Casimir bounds for Cr₁₁Cu as a ring of 12

Sites 1…11 are Cr³⁺ (s = 3/2); site 12 is Cu²⁺ (s = 1/2). H = Σ J Sᵢ·Sⱼ over 12 bonds (model values, cm⁻¹):
J = 20 on 1–12, 11–12
J = 12 on 1–2, 2–3, 3–4, 4–5, 5–6, 6–7, 7–8, 8–9, 9–10, 10–11
Bound E₀, the lowest of its 8,388,608 energies, by splitting H into solvable pieces.

Bounds are rounded outwards (lower ones down, upper ones up). Gaps, the slack and its shares come from the printed numbers.

If H is a sum of pieces, E₀ is at least the sum of their lowest eigenvalues. S(A) sums the spins on the sites A, so S(A)² = Σ s(s+1) + 2Σ Sᵢ·Sⱼ. Two such spins of sizes a and b, coupled to c (written a ⊗ b → c), have S(A)·S(B) = [c(c+1) − a(a+1) − b(b+1)]/2. Images are under (1 11)(2 10)(3 9)(4 8)(5 7).

Minimizing each bond, E₀ ≥ −10×12×(3/2)×(3/2 + 1) − 2×20×(1/2)×(3/2 + 1) = −500. That would need S₂·S(1,3) = −2×3.75 = −7.5, below its minimum −6.

A star is a site with some of its neighbours. A linear program shares the couplings among stars:
  12 S₂·S(1,3) ≥ −12×(3/2)×(3 + 1) = −72; likewise S₁₀·S(9,11)
  12 S₄·S(3,5) ≥ −12×(3/2)×(3 + 1) = −72; likewise S₈·S(7,9)
  12 S₆·S(5,7) ≥ −12×(3/2)×(3 + 1) = −72
  20 S₁₂·S(1,11) ≥ −20×(1/2)×(3 + 1) = −40
So E₀ ≥ −2×72 − 2×72 − 72 − 40 = −400.

Any state's mean energy bounds E₀ from above. A collinear state with 2, 4, 6, 8, 10, 12 down satisfies every bond and gives −10×27 − 2×15 = −300. In a coupled state Sᵢ acts as gᵢS(A) (projection theorem), with g = 1 at first. Joining A to B adds the energy K times the product S(A)·S(B), where K = Σ J gᵢgⱼ over the bonds between them:
  Align S(1,3) to 3: g = 1/2.
  Align S(8,12) to 2: g = 1/4 for s = 1/2 and 3/4 for s = 3/2.
  Align S(9,11) to 3: g = 1/2.
  S(1,3) with S₂, 3 ⊗ 3/2 → 3/2: product (3.75 − 12 − 3.75)/2 = −6, K = 2×12×(1/2) = 12, energy −72; g scales by (12 − 6)/3.75 = 8/5 and −3/5.
  S(9,11) with S₁₀, 3 ⊗ 3/2 → 3/2: product (3.75 − 12 − 3.75)/2 = −6, K = 2×12×(1/2) = 12, energy −72; g scales by (12 − 6)/3.75 = 8/5 and −3/5.
  S(1,2,3) with S₅, 3/2 ⊗ 3/2 → 3: product (12 − 3.75 − 3.75)/2 = 2.25, K = 0, energy 0; g scales by 1/2 and 1/2.
  S(1,2,3,5) with S₄, 3 ⊗ 3/2 → 3/2: product (3.75 − 12 − 3.75)/2 = −6, K = 12×(2/5) + 12×(1/2) = 10.8, energy −64.8; g scales by (12 − 6)/3.75 = 8/5 and −3/5.
  S(1…5) with S₇, 3/2 ⊗ 3/2 → 3: product (12 − 3.75 − 3.75)/2 = 2.25, K = 0, energy 0; g scales by 1/2 and 1/2.
  S(1…5,7) with S₆, 3 ⊗ 3/2 → 3/2: product (3.75 − 12 − 3.75)/2 = −6, K = 12×(2/5) + 12×(1/2) = 10.8, energy −64.8; g scales by (12 − 6)/3.75 = 8/5 and −3/5.
  S(1…7) with S(9,10,11), 3/2 ⊗ 3/2 → 3: product (12 − 3.75 − 3.75)/2 = 2.25, K = 0, energy 0; g scales by 1/2 and 1/2.
  S(1…7,9,10,11) with S(8,12), 3 ⊗ 2 → 1: product (2 − 12 − 6)/2 = −8, K = 20×(1/4)×(32/125) + 2×12×(2/5)×(3/4) + 20×(1/4)×(2/5) = 10.48, energy −83.84.
So E₀ ≤ −2×72 − 2×64.8 − 83.84 = −357.44, with S = 1.

method | certified E₀ | relative gap to −381.20
12 bonds | ≥ −500.00 | 31%
+ 12 stars | ≥ −400.00 | 4.9%
+ mixtures of S(A)², S(B)², S(A)·S(B) on pairs, ≤ 6 connected sites, stars or bicliques (0.3 s) | ≥ −400.00 | 4.9%
SDP, ⟨O†O⟩ ≥ 0 for O linear in the spins (36 moments, <0.1 s) | ≥ −517.09 | 36%
SDP, O quadratic (1131 moments, 4 s) | ≥ −384.26 | 0.80%
collinear | ≤ −300.00 | 21%
coupled | ≤ −357.44 | 6.2%
matrix-product state (80 multiplets kept, S = 1, 3 s) | ≤ −381.20 | 0

Uncertified ⟨Sᵢ·Sⱼ⟩, averaged over images, in the matrix-product state (coupled state in brackets): −3.02 (−3.00) on 1–2, −0.95 (−0.66) on 1–12, −2.76 (−3.00) on 2–3, −2.86 (−2.40) on 3–4, −2.82 (−2.70) on 4–5, −2.84 (−2.70) on 5–6. The last split's slack, −381.2 + 400 = 18.8, divides among its pieces by how far their means in that state (from unrounded correlations) exceed their minima:
piece | mean | minimum | share with images
12 S₄·S(3,5) | −68.17 | −72 | 41%
12 S₂·S(1,3) | −69.42 | −72 | 27%
12 S₆·S(5,7) | −68.1 | −72 | 21%
20 S₁₂·S(1,11) | −37.95 | −40 | 11%